A quantum Hall bilayer at total filling 2/3 of bilayer graphene's N = 2 Landau level, with bare Coulomb repulsion

Spin-polarized electrons, half in each of two infinite planes, are confined to bilayer graphene's N = 2 Landau level, at total filling ν = 2/3, with no tunnelling. Lengths are in magnetic lengths ℓ, and energies in e²/ℓ. The pair potential is v(r) = 1/r, with transform v̂(k) = 2π/k. The level's form factor is F = 1 − (1/2)x + (1/16)x², with x = k². Between the layers it is v_o = v(√(r² + d²)), for separations d = 0.3, 0.6 and 2. We bound ε, the least interaction energy per particle less the uniform mean field, in this projected model.

Bounds are rounded outwards: lower ones and their terms down, and upper ones (the trial states' energies) up. Gaps and percentages come from the printed numbers.

A particle has on average aₘ ≥ 0 partners of relative angular momentum m in its own layer, and bₘ ≥ 0 in the other. The guiding centres Rⱼ have three nonnegative structure factors s = ⟨|Σⱼσⱼ exp(ik·Rⱼ)|²⟩/N, averaged over angles. In s₊, σ = 1 and the mean density's peak is removed; in s₋, σ = ±1 by layer; and in sₓ, σ flips the layer. With [f] = ∫s f exp(−x/2) dx, x = k² and Laguerre's Lₘ(x),

aₘ = 2/3 − 2(−1)ᵐ + ([Lₘ]₊ + [Lₘ]₋)/2, bₘ = 2/3 + ([Lₘ]₊ − [Lₘ]₋)/2, [Lₘ]ₓ = (−1)ᵐ(2 − bₘ).

The last relation holds because swapping a pair's labels is, by the statistics, swapping its positions. Likewise aₘ = 0 for even m. With U_± = F²(v̂ ± v̂_o)/(8π), ε = ε₀ + ([U₊]₊ + [U₋]₋)/2, where ε₀ = −½∫(U₊ + U₋) exp(−x/2) dx = −0.37453, rounded down. Since s ≥ 0, any W ≤ U has [W] ≤ [U], and any Y ≥ 0 has [Y] ≥ 0. A certificate is a W whose moment the constraints bound from below. Interval arithmetic proves each inequality for all x > 0.

d = 0.3.
W₊ = 0.02505L₀ + 0.0133L₁ + 0.01005L₂ + 0.0048L₄ + 0.0002L₅ = 0.0534 − 0.0536x + 0.04085x²/2 − 0.0212x³/6 + 0.0058x⁴/24 − 0.0002x⁵/120 ≤ U₊
W₋ = 0.02475L₀ + 0.0133L₁ + 0.00915L₂ + 0.0041L₄ + 0.0002L₅ = 0.0515 − 0.049x + 0.03575x²/2 − 0.0184x³/6 + 0.0051x⁴/24 − 0.0002x⁵/120 ≤ U₋
Y = 0.0001L₀ ≥ 0

x | 0.5 | 1 | 2.1 | 3.4 | 3.6 | 4.4 | 8.6 | 15
U₊ | 0.3749 | 0.1377 | 0.0145 | 0.0001 | 0.00002 | 0.00002 | 0.2110 | 4.847
W₊ | 0.0313 | 0.0169 | 0.0028 | −0.0001 | −0.0001 | −0.0002 | 0.0992 | 2.889
U₋ | 0.0396 | 0.0205 | 0.0031 | 0.00003 | 6×10⁻⁶ | 6×10⁻⁶ | 0.0872 | 2.537
W₋ | 0.0311 | 0.0175 | 0.0031 | −0.0014 | −0.0016 | −0.0024 | 0.0856 | 2.481
Y | 0.0001 | 0.0001 | 0.0001 | 0.0001 | 0.0001 | 0.0001 | 0.0001 | 0.0001

So [W₊]₊ + [W₋]₋ − [Y]ₓ = 0.1016 − 0.1068ν + 0.0004b₀ + 0.0266a₁ + 0.0009b₂ + 0.0007b₄ + 0.0004a₅, and ε ≥ −0.37453 + 0.01520 = −0.35933.

d = 0.6.
W₊ = 0.03805L₀ + 0.0193L₁ + 0.0135L₂ − 0.00005L₃ + 0.0056L₄ + 0.0004L₅ = 0.0768 − 0.07055x + 0.05095x²/2 − 0.02635x³/6 + 0.0076x⁴/24 − 0.0004x⁵/120 ≤ U₊
W₋ = 0.03625L₀ + 0.0193L₁ + 0.0129L₂ + 0.00005L₃ + 0.0054L₄ + 0.0004L₅ = 0.0743 − 0.06885x + 0.04945x²/2 − 0.02565x³/6 + 0.0074x⁴/24 − 0.0004x⁵/120 ≤ U₋
Y = 0.0002L₀ + 0.0001L₂ − 0.0001L₃ = 0.0002 + 0.0001x − 0.0002x²/2 + 0.0001x³/6 ≥ 0

x | 0.5 | 1 | 2.2 | 3 | 3.1 | 4 | 5.6 | 8.4
U₊ | 0.3428 | 0.1225 | 0.0098 | 0.0008 | 0.0005 | 0 | 0.0034 | 0.1485
W₊ | 0.0474 | 0.0276 | 0.0054 | 0.0007 | 0.0004 | −0.0012 | 0.0024 | 0.1159
U₋ | 0.0717 | 0.0357 | 0.0041 | 0.0004 | 0.0002 | 0 | 0.0021 | 0.1041
W₋ | 0.0455 | 0.0262 | 0.0040 | −0.0010 | −0.0014 | −0.0036 | −0.0018 | 0.1024
Y | 0.0002 | 0.0002 | 0.0001 | 0.0001 | 0.00005 | 0.0001 | 0.0006 | 0.0039

So [W₊]₊ + [W₋]₋ − [Y]ₓ = 0.1438 − 0.1536ν + 0.002b₀ + 0.0386a₁ + 0.0007b₂ + 0.0002b₄ + 0.0008a₅, and ε ≥ −0.37453 + 0.02070 = −0.35383.

d = 2.
W₊ = 0.0471L₀ + 0.0243L₁ + 0.01545L₂ + 0.0058L₄ + 0.00045L₅ = 0.0931 − 0.08065x + 0.05475x²/2 − 0.0277x³/6 + 0.00805x⁴/24 − 0.00045x⁵/120 ≤ U₊
W₋ = 0.0468L₀ + 0.0243L₁ + 0.01545L₂ + 0.0058L₄ + 0.00045L₅ = 0.0928 − 0.08065x + 0.05475x²/2 − 0.0277x³/6 + 0.00805x⁴/24 − 0.00045x⁵/120 ≤ U₋
Y = 0.0001L₀ ≥ 0

x | 0.5 | 1 | 2.1 | 2.4 | 4 | 7.6 | 7.8 | 8.9
U₊ | 0.2576 | 0.0898 | 0.0093 | 0.0043 | 0 | 0.0597 | 0.0732 | 0.1892
W₊ | 0.0591 | 0.0355 | 0.0081 | 0.0042 | −0.0049 | 0.0587 | 0.0720 | 0.1842
U₋ | 0.1569 | 0.0684 | 0.0083 | 0.0039 | 0 | 0.0593 | 0.0726 | 0.1882
W₋ | 0.0588 | 0.0352 | 0.0078 | 0.0039 | −0.0052 | 0.0584 | 0.0717 | 0.1839
Y | 0.0001 | 0.0001 | 0.0001 | 0.0001 | 0.0001 | 0.0001 | 0.0001 | 0.0001

So [W₊]₊ + [W₋]₋ − [Y]ₓ = 0.1736 − 0.1862ν + 0.0004b₀ + 0.0486a₁ + 0.0009a₅, and ε ≥ −0.37453 + 0.02473 = −0.34980.

Upper bounds come from Hartree–Fock states. In a coherent one every electron is in the layers' even superposition, and in a staggered one each layer has its own shifted copy of the pattern. One crystal that converged poorly is left out.

State | d = 0.3 | d = 0.6 | d = 2
coherent uniform occupation | −0.2300 | −0.2167 | −0.1825
coherent stripes | −0.3074 (period 4.7) | −0.2911 (period 4.7) | −0.2466 (period 4.7)
coherent triangular Wigner crystal | −0.3196 (of holes) | −0.3025 (of holes) | −0.2558 (of holes)
coherent triangular crystal of 2-particle bubbles | −0.3074 (of holes) | −0.2918 (of holes) | −0.2478 (of holes)
coherent triangular crystal of 3-particle bubbles | −0.2884 (of holes) | −0.2745 (of holes) | −0.2351 (of holes)
coherent triangular crystal of 4-particle bubbles | −0.2680 (of holes) | −0.2556 (of holes) | –
staggered stripes | −0.2955 (period 6.7) | −0.2898 (period 5.2) | −0.2864 (period 4.6)
staggered triangular Wigner crystal | −0.3135 | −0.3133 | −0.3131
staggered square Wigner crystal | −0.3132 | −0.3125 | −0.3114
staggered square crystal of 2-particle bubbles | −0.3044 | −0.2975 | −0.2832

Optimized lower bounds follow, first from the pair constraints up to a given m, and last with one group of them left out.

Constraints | d = 0.3 | d = 0.6 | d = 2 | Time
s ≥ 0 alone | −0.3746 | −0.3746 | −0.3746 | –
m ≤ 1 | −0.3742 | −0.3740 | −0.3738 | 0.1 s
m ≤ 3 | −0.3687 | −0.3659 | −0.3627 | 0.2 s
m ≤ 5 | −0.3589 | −0.3531 | −0.3495 | 0.2 s
m ≤ 7 | −0.3584 | −0.3523 | −0.3481 | 0.2 s
m ≤ 11 | −0.3580 | −0.3517 | −0.3477 | 0.3 s
m ≤ 15 | −0.3579 | −0.3516 | −0.3472 | 0.5 s
m ≤ 19 | −0.3579 | −0.3516 | −0.3472 | 0.6 s
m ≤ 19 without the statistics' zeros | −0.3580 | −0.3521 | −0.3488 | –
m ≤ 18 without aₘ ≥ 0 | −0.3720 | −0.3716 | −0.3715 | –
m ≤ 19 without bₘ ≥ 0 | −0.3588 | −0.3527 | −0.3473 | –
m ≤ 19 without sₓ ≥ 0 | −0.3579 | −0.3516 | −0.3472 | –

With gaps relative to the best trial energy:
At d = 0.3, −0.3579 ≤ ε ≤ −0.3196 (12%).
At d = 0.6, −0.3516 ≤ ε ≤ −0.3133 (12%).
At d = 2, −0.3472 ≤ ε ≤ −0.3131 (11%).

The first amplitudes at the relaxations' optima are uncertified, and 0 means under 0.0005.

m | 0 | 1 | 2 | 3 | 4 | 5 | 6 | 7
pseudopotential Vₘ in a layer | 0.611 | 0.471 | 0.386 | 0.303 | 0.276 | 0.235 | 0.211 | 0.194
d = 0.3, Vₘ across | 0.547 | 0.435 | 0.360 | 0.298 | 0.265 | 0.233 | 0.210 | 0.194
d = 0.3, aₘ | 0 | 0 | 0 | 1.39 | 0 | 2.19 | 0 | 0.99
d = 0.3, bₘ | 0 | 1.43 | 0 | 3.14 | 0 | 0 | 0 | 0
d = 0.6, Vₘ across | 0.492 | 0.402 | 0.339 | 0.289 | 0.256 | 0.229 | 0.208 | 0.192
d = 0.6, aₘ | 0 | 0 | 0 | 1.17 | 0 | 2.21 | 0 | 3.12
d = 0.6, bₘ | 0 | 1.59 | 0 | 2.80 | 0 | 0 | 0 | 0
d = 2, Vₘ across | 0.325 | 0.288 | 0.259 | 0.235 | 0.216 | 0.200 | 0.187 | 0.176
d = 2, aₘ | 0 | 0 | 0 | 1.33 | 0 | 1.33 | 0 | 4.58
d = 2, bₘ | 0 | 0.88 | 2.55 | 0.45 | 0 | 0 | 0 | 0.15